A stack of four layers of electrons and holes

Fermions with the Coulomb interaction fill parallel planes, each with density 1/(πr_s²) and a neutralizing background in that plane, with no tunnelling. In Hartree units, we bound the ground-state energy per particle, ε, for d = 1.5, 4 and 8.

Layer | Height z | Charge | r_s | Flavours | Principal masses
1 | 0 | −1 | 5 | 6 | 1, 2
2 | d | −1 | 5 | 1 | 2, 8
3 | 2d | −1 | 3 | 2 | 1, 5
4 | 4d | 1 | 3 | 2 | 2

Bounds on ε are rounded outwards (lower ones down, upper ones up). Gaps and the trial's gain come from the printed numbers.

A layer with ν flavours has kinetic energy at least t = 1/(ν m r_s²), and its Fermi sea has the exchange energy −8/(3π√ν r_s), with m the masses' geometric mean and exchange reduced by the ellipse. From above, each layer is independently a sea, a polarized sea or a crystal (a polarized determinant of Gaussians on a triangular lattice). Let x be its share of the particles.

Layer | Share x | t | Exchange | Best state | Kinetic | Potential
1 | 9/68 | 0.00471 | −0.0688 | crystal | 0.0380 | −0.1836
2 | 9/68 | 0.0100 | −0.165 | crystal | 0.0250 | −0.1988
3 | 25/68 | 0.0248 | −0.192 | polarized | 0.0497 | −0.2719
4 | 25/68 | 0.0278 | −0.200 | crystal | 0.0704 | −0.3061
So Σxt = 0.0213 and ε ≤ −0.210.

From below (Onsager, Lieb–Narnhofer), smear each charge of layer i, and its background, over a ball of radius Rᵢ, and let zᵢⱼ be the layers' distances. By Newton's theorem that can only lower repulsion, and leaves attraction alone if Rᵢ + Rⱼ ≤ zᵢⱼ. The smeared energy is positive, once the self-energies 3x/(5R) are added. A sheet's potential is −2πn|z|, so unsmearing the backgrounds costs xᵢ⟨|zᵢⱼ + h − h′| − zᵢⱼ⟩/r_s,j² for each ordered pair of layers, h and h′ being heights in their balls. Within a layer that's 18xR/(35r_s²). For hollow shells 3/5 and 18/35 become 1/2 and 2/3.

d = 1.5 | 1 | 2 | 3 | 4
R | 3.48 | 2.8 | 1.48 | 1.52
R/r_s | 0.70 | 0.56 | 0.49 | 0.51
self-energy | 0.0228 | 0.0284 | 0.1490 | 0.1451
own background | 0.0095 | 0.0076 | 0.0311 | 0.0319
Opposite charges about touch for 3–4 (1.48 + 1.52 ≤ 3). The overlap 2–3 (2.8 + 1.48 > 1.5) costs 0.0060, 1–2 (3.48 + 2.8 > 1.5) costs 0.0057 and 1–3 (3.48 + 1.48 > 3) costs 0.0008. So ε ≥ 0.0213 − 0.3453 − 0.0801 − 0.0125, which certifies −0.417.

d = 4 | 1 | 2 | 3 | 4
R | 4.6 | 4 | 3.1 | 3.2
R/r_s | 0.92 | 0.80 | 1.0 | 1.1
self-energy | 0.0173 | 0.0199 | 0.0712 | 0.0689
own background | 0.0125 | 0.0109 | 0.0651 | 0.0672
The overlap 1–2 (4.6 + 4 > 4) costs 0.0016 and 2–3 (4 + 3.1 > 4) costs 0.0015. So ε ≥ 0.0213 − 0.1773 − 0.1557 − 0.0031, which certifies −0.315.

d = 8 | 1 | 2 | 3 | 4
R | 5.3 | 5.3 | 3.2 | 3.2
R/r_s | 1.1 | 1.1 | 1.1 | 1.1
self-energy | 0.0150 | 0.0150 | 0.0689 | 0.0689
own background | 0.0144 | 0.0144 | 0.0672 | 0.0672
The overlaps 1–2 and 2–3 together cost less than 0.0001. So ε ≥ 0.0213 − 0.1678 − 0.1632 − 0.0001, which certifies −0.310.

ε ≥ | d = 1.5 | d = 4 | d = 8
equal shells | −0.410 (R = 1.5) | −0.332 (R = 2.7) | −0.330 (R = 2.9)
unequal shells | −0.393 | −0.329 | −0.323
unequal balls | −0.417 | −0.315 | −0.310
best gap/0.231, the trial's gain over Σxt | 79% | 45% | 43%